Two-sided bounds on the three lowest Pᵉ levels of charges −2, −1, +6 with masses 1, 1, ∞

Particles 1, 2 and 3 have charges −2, −1, +6 and masses 1, 1, ∞, and move in continuous space. With ħ = 1,
H = p₁²/2 + p₂²/2 − 12/r₁ − 6/r₂ + 2/r₁₂,
where r₁ and r₂ are measured from particle 3.
The Pᵉ sector has L = 1 and even parity. It has no s orbitals, so its continuum starts at E∞ = −18, the 2p energy of the pair (1, 3). Enclose its lowest levels E₁ ≤ E₂ ≤ E₃, relative to the binding energies Bₖ = E∞ − Eₖ.

Bounds and the final ranges are rounded outwards (lower ends down, upper ends up). Gaps, shortfalls and percentages in the text come from the printed numbers, unless stated otherwise.

Dropping the repulsion. Removing the positive term 2/r₁₂ lowers every level and leaves the hydrogenic energies −72/n₁² − 18/n₂², of which those with both particles above 2p lie in the continuum. So E₁ ≥ −22.500 (2p2p), E₂ ≥ −20.000 (2p3p), E₃ ≥ −19.125 (2p4p) and E₄ ≥ −18.720 (2p5p). Particle 1's orbital is named first, and the two are coupled to L = 1. The radial functions begin 2p ∝ r₁ exp(−6r₁), 2p ∝ r₂ exp(−3r₂), 3p ∝ r₂(1 − r₂) exp(−2r₂), 4p ∝ r₂(1 − 1.5r₂ + 0.45r₂²) exp(−1.5r₂) and 5p ∝ r₂(1 − 1.8r₂ + 0.864r₂² − 0.1152r₂³) exp(−1.2r₂).

Bazley's projection. Part of the repulsion can be put back: summed over the lowest j of these states, Cauchy–Schwarz gives 1/r₁₂ ≥ Σ |m⟩(D⁻¹)ₘₙ⟨n| with Dₘₙ = ⟨m|r₁₂|n⟩. For 2p2p, 2p3p, 2p4p and 2p5p,
D ≈ [0.945, −0.271, −0.110, −0.0656; −0.271, 2.14, −0.612, −0.248; −0.110, −0.612, 3.86, −1.05; −0.0656, −0.248, −1.05, 6.10],
2D⁻¹ ≈ [2.23, 0.327, 0.132, 0.0599; 0.327, 1.04, 0.196, 0.0796; 0.132, 0.196, 0.583, 0.110; 0.0599, 0.0796, 0.110, 0.351],
whose diagonal keeps 88%, 86%, 83% and 77% of their mean repulsions 2.54, 1.21, 0.699 and 0.454. Adding such a matrix, unrounded, to the j energies and diagonalizing gives the bounds below, for some of the j tried. States left out keep their energies, and are named in brackets where they set a bound.
j | up to | E₁ ≥ | E₂ ≥ | E₃ ≥ | E₄ ≥
1 | 2p2p | −20.384 | −20.000 (2p3p) | −19.125 (2p4p) | −18.720 (2p5p)
2 | 2p3p | −20.362 | −19.125 (2p4p) | −18.970 | −18.720 (2p5p)
3 | 2p4p | −20.355 | −18.992 | −18.720 (2p5p) | −18.500 (2p6p)
4 | 2p5p | −20.352 | −18.990 | −18.543 | −18.500 (2p6p)
5 | 2p6p | −20.350 | −18.989 | −18.542 | −18.368 (2p7p)
6 | 2p7p | −20.349 | −18.989 | −18.542 | −18.342
13 | 2p14p | −20.347 | −18.987 | −18.542 | −18.342

Temple and Lehmann. Take the bound on E₄ as ρ = −18.342. No level lies between E₃ and ρ, so (H − E₃)(H + 18.342) ≥ 0. Any ψ with ⟨H⟩ < −18.342 and variance σ² then gives E₃ ≥ ⟨H⟩ − σ²/(−18.342 − ⟨H⟩). Temple's bound uses the third Rayleigh–Ritz function, and Lehmann's the function that maximizes the right-hand side, among
ψ = AP(Ω) exp(−6r₁ − 1.3r₂) + AP(Ω − 1) exp(−6.9r₁ − 6.9r₂),
where wⱼ = xⱼ + iyⱼ, A = w₁z₂ − z₁w₂, and each P(n) is any polynomial of degree n in r₁, r₂, r₁₂ (absent for n < 0). For φ = A exp(−6r₁ − 1.3r₂), with θᵢ the angle at particle i,
Hφ/φ ≈ −18.845 − 3.4/r₂ + 2/r₁₂,
[H, r₁₂]φ/φ ≈ −4/r₁₂ + 6 cos θ₁ + 1.3 cos θ₂,
so a factor 1 + 0.5r₁₂ cancels φ's pole at r₁₂ = 0. The table gives the Ritz upper bound, that function's variance, the two lower bounds, and the gap from Lehmann to Ritz.
Ω | terms | Ritz | σ² | Temple | Lehmann | gap/B₃ | seconds
1 | 5 | −7.98 | 276 | – | – | – | 0.02
2 | 14 | −18.458 | 0.375 | −21.7 | −18.97 | 0.98 | 0.03
3 | 30 | −18.517 | 0.0541 | −18.83 | −18.560 | 0.082 | 0.06
4 | 55 | −18.5232 | 0.00455 | −18.549 | −18.5260 | 0.0053 | 0.1
5 | 91 | −18.52349 | 2.68e-4 | −18.5250 | −18.52370 | 4.0e-4 | 0.4
6 | 140 | −18.5235088 | 1.39e-5 | −18.523586 | −18.523522 | 2.5e-5 | 1
7 | 204 | −18.5235091 | 5.85e-7 | −18.5235124 | −18.5235103 | 2.3e-6 | 3
8 | 285 | −18.52350916 | 6.93e-8 | −18.52350955 | −18.52350938 | 4.2e-7 | 5
Up to Ω = 1 the Ritz value exceeds −18.342, so no lower bound is given. Interval arithmetic certifies −18.52350938 ≤ E₃ ≤ −18.52350916, and the upper bound gives the scale B₃ ≈ 0.5235.

A certificate of 10 terms:
ψ = (1 − 0.92r₂ + 0.11r₁₂ − 0.098r₂r₁₂ + 0.06r₂³ + 0.019r₂²r₁₂) A exp(−6r₁ − 1.3r₂) + (0.36 + 4.3r₂r₁₂ + 2.9r₁r₁₂ − 1.2r₁₂²) A exp(−6.9r₁ − 6.9r₂)
has ⟨H⟩ ≈ −18.5118 and σ² ≈ 0.0132. Subtracting 0.0132/0.1698 gives E₃ ≥ −18.590, which is 0.13 B₃ short of the upper bound. Refitting without each term in turn, with unrounded coefficients, multiplies the shortfall by 6.0, 6.5, 2.2, 2.3, 7.6, 2.0, 1.8, 1.8, 1.9, 1.2. With so few terms the bound is still weaker than Bazley's −18.542.

Where the slack in E₃ is. By quadrature, each range of the larger distance holds these shares of the Ritz function's probability and variance:
max(r₁, r₂) | probability at Ω = 5 | σ² at Ω = 2 | σ² at Ω = 5
below 0.2 | < 0.1% | 9.0% | 41.7%
0.2 to 1 | 3.5% | 80.9% | 44.0%
1 to 6 | 54.9% | 8.8% | 10.9%
6 to 10 | 40.8% | 1.3% | 2.4%
above 10 | 0.8% | < 0.1% | 1.0%

Level 2. The lower bound on E₃, rounded down, now serves as ρ = −18.524, with
ψ = AP(Ω) exp(−6r₁ − 1.7r₂) + AP(Ω − 1) exp(−6.9r₁ − 6.9r₂). Its first term has Hφ/φ ≈ −19.445 − 2.6/r₂ + 2/r₁₂.
Ω | terms | Ritz | σ² | Temple | Lehmann | gap/B₂ | seconds
1 | 5 | −18.888 | 0.346 | −19.84 | −19.54 | 0.69 | 0.02
2 | 14 | −18.942 | 0.0679 | −19.11 | −19.013 | 0.075 | 0.04
3 | 30 | −18.94651 | 0.00528 | −18.960 | −18.9524 | 0.0062 | 0.07
4 | 55 | −18.94663 | 4.08e-4 | −18.94760 | −18.94715 | 5.5e-4 | 0.2
5 | 91 | −18.9466386 | 2.69e-5 | −18.946703 | −18.946672 | 3.5e-5 | 0.4
6 | 140 | −18.9466388 | 2.01e-6 | −18.9466436 | −18.9466417 | 3.1e-6 | 1
7 | 204 | −18.9466388298 | 3.30e-7 | −18.94663962 | −18.94663937 | 5.7e-7 | 3
8 | 285 | −18.9466388306 | 1.00e-7 | −18.94663907 | −18.94663900 | 1.8e-7 | 5
So −18.94663900 ≤ E₂ ≤ −18.9466388306, and the upper bound gives the scale B₂ ≈ 0.9466.

A certificate of 9 terms:
ψ = (1 − 0.6r₂ − 0.21r₁r₂ + 0.22r₁r₁₂ − 0.077r₂³ + 0.13r₁r₂² − 0.13r₁r₂r₁₂) A exp(−6r₁ − 1.7r₂) + (2.4r₂r₁₂ + 1.7r₁r₁₂) A exp(−6.9r₁ − 6.9r₂)
has ⟨H⟩ ≈ −18.9452 and σ² ≈ 0.0205. Subtracting 0.0205/0.4212 gives E₂ ≥ −18.994, which is 0.050 B₂ short of the upper bound. Refitted without each term in turn, the shortfall grows by factors of 6.3, 3.1, 1.7, 1.8, 6.5, 1.6, 1.7, 1.6, 2.2. With so few terms the bound is still weaker than Bazley's −18.987.

What mattered for E₂. With the space at Ω = 5 restricted in one way at a time, the unrounded bounds lie this far from the unrounded Ritz value at Ω = 8, in units of B₂:
restriction | terms | Ritz above | Lehmann below
full space | 91 | 2.4e-7 | 3.4e-5
without exp(−6.9r₁ − 6.9r₂) | 56 | 5.9e-5 | 0.0033
no r₁₂ in P | 36 | 0.0028 | 0.022
even powers of r₁₂ in P | 56 | 9.9e-5 | 0.012
P linear in r₁₂ | 61 | 2.1e-5 | 0.0029
P quadratic in r₁₂ | 77 | 6.8e-7 | 1.6e-4
exact cusps for each exponential | 59 | 1.1e-5 | 6.0e-4

Level 1. The lower bound on E₂, rounded down, now serves as ρ = −18.95, with
ψ = AP(Ω) exp(−6r₁ − 3.4r₂) + AP(Ω − 1) exp(−10r₁ − 10r₂). Its first term has Hφ/φ ≈ −23.78 + 0.8/r₂ + 2/r₁₂.
Ω | terms | Ritz | σ² | Temple | Lehmann | gap/B₁ | seconds
0 | 1 | −19.633 | 3.93 | −25.4 | −25.4 | 2.6 | 0.01
1 | 5 | −20.136 | 1.06 | −21.03 | −20.42 | 0.13 | 0.02
2 | 14 | −20.207 | 0.180 | −20.36 | −20.226 | 0.0086 | 0.04
3 | 30 | −20.2150 | 0.0255 | −20.236 | −20.2166 | 7.2e-4 | 0.08
4 | 55 | −20.21568 | 0.00241 | −20.2176 | −20.21583 | 6.8e-5 | 0.2
6 | 140 | −20.21573597 | 1.217e-5 | −20.2157456 | −20.21573668 | 3.2e-7 | 1
8 | 285 | −20.2157361267 | 4.64e-8 | −20.215736164 | −20.2157361351 | 3.8e-9 | 5
At Ω = 2, by the unrounded values, Lehmann gives up about 0.012 in ⟨H⟩ to cut σ² from 0.180 to 0.0370. So −20.2157361351 ≤ E₁ ≤ −20.2157361267, and the upper bound gives the scale B₁ ≈ 2.216.

A certificate of 8 terms:
ψ = (1 + 0.96r₂ + 0.22r₁ + 0.49r₁₂ − 0.55r₁r₂ − 0.096r₁₂² + 0.83r₂³ + 0.3r₁r₂r₁₂) A exp(−6r₁ − 3.4r₂)
has ⟨H⟩ ≈ −20.2136 and σ² ≈ 0.0206. Subtracting 0.0206/1.2636 gives E₁ ≥ −20.230, which is 0.0064 B₁ short of the upper bound. Refitted without each term in turn, the shortfall grows by factors of 35, 9.6, 1.5, 7.1, 1.8, 1.5, 13, 1.8.

Lehmann's bound on E₁ at Ω = 4, with other proved values of ρ, each rounded down, and its shortfall from the upper bound −20.2157361267:
level that ρ bounds, and how | ρ | E₁ ≥ | shortfall/B₁
E₂, no repulsion | −20 | −20.2173 | 7.1e-4
E₂, Bazley, j = 13 | −18.99 | −20.21585 | 5.1e-5
E₂, as above | −18.95 | −20.21583 | 4.2e-5
Taking E∞ for ρ, as if no level lay between, would return −19.0, which exceeds the upper bound and is false.

Bazley's slack. At j = 13, with an eigenvector of about 0.972 2p2p − 0.23 2p3p − 0.051 2p4p − 0.024 2p5p + …, the bound E₁ ≥ −20.347 falls short of the best upper bound by 0.059 B₁. By the unrounded bounds, adding the single state 3p3p recovers 0.19% of the shortfall, 3d3d 7.2%, 3p4p 0.033%, 3d4d 0.86%, 4p3p 0.025% and 4d3d 0.94%. These gains needn't add, and these states together recover 11%.

What follows. Far out, particle 2 feels −4/r, so B = 8/ν² defines an effective quantum number ν. The last 3 columns show how far each lower bound falls short of the best upper one, divided by that level's scale.
k | Bₖ | ν | no repulsion | Bazley | Lehmann
1 | 2.2157361267 to 2.2157361351 | 1.900 to 1.901 | 1.0 | 0.059 | 3.8e-9
2 | 0.9466388306 to 0.9466390000 | 2.907 to 2.908 | 1.1 | 0.043 | 1.8e-7
3 | 0.52350916 to 0.52350938 | 3.909 to 3.910 | 1.1 | 0.035 | 4.2e-7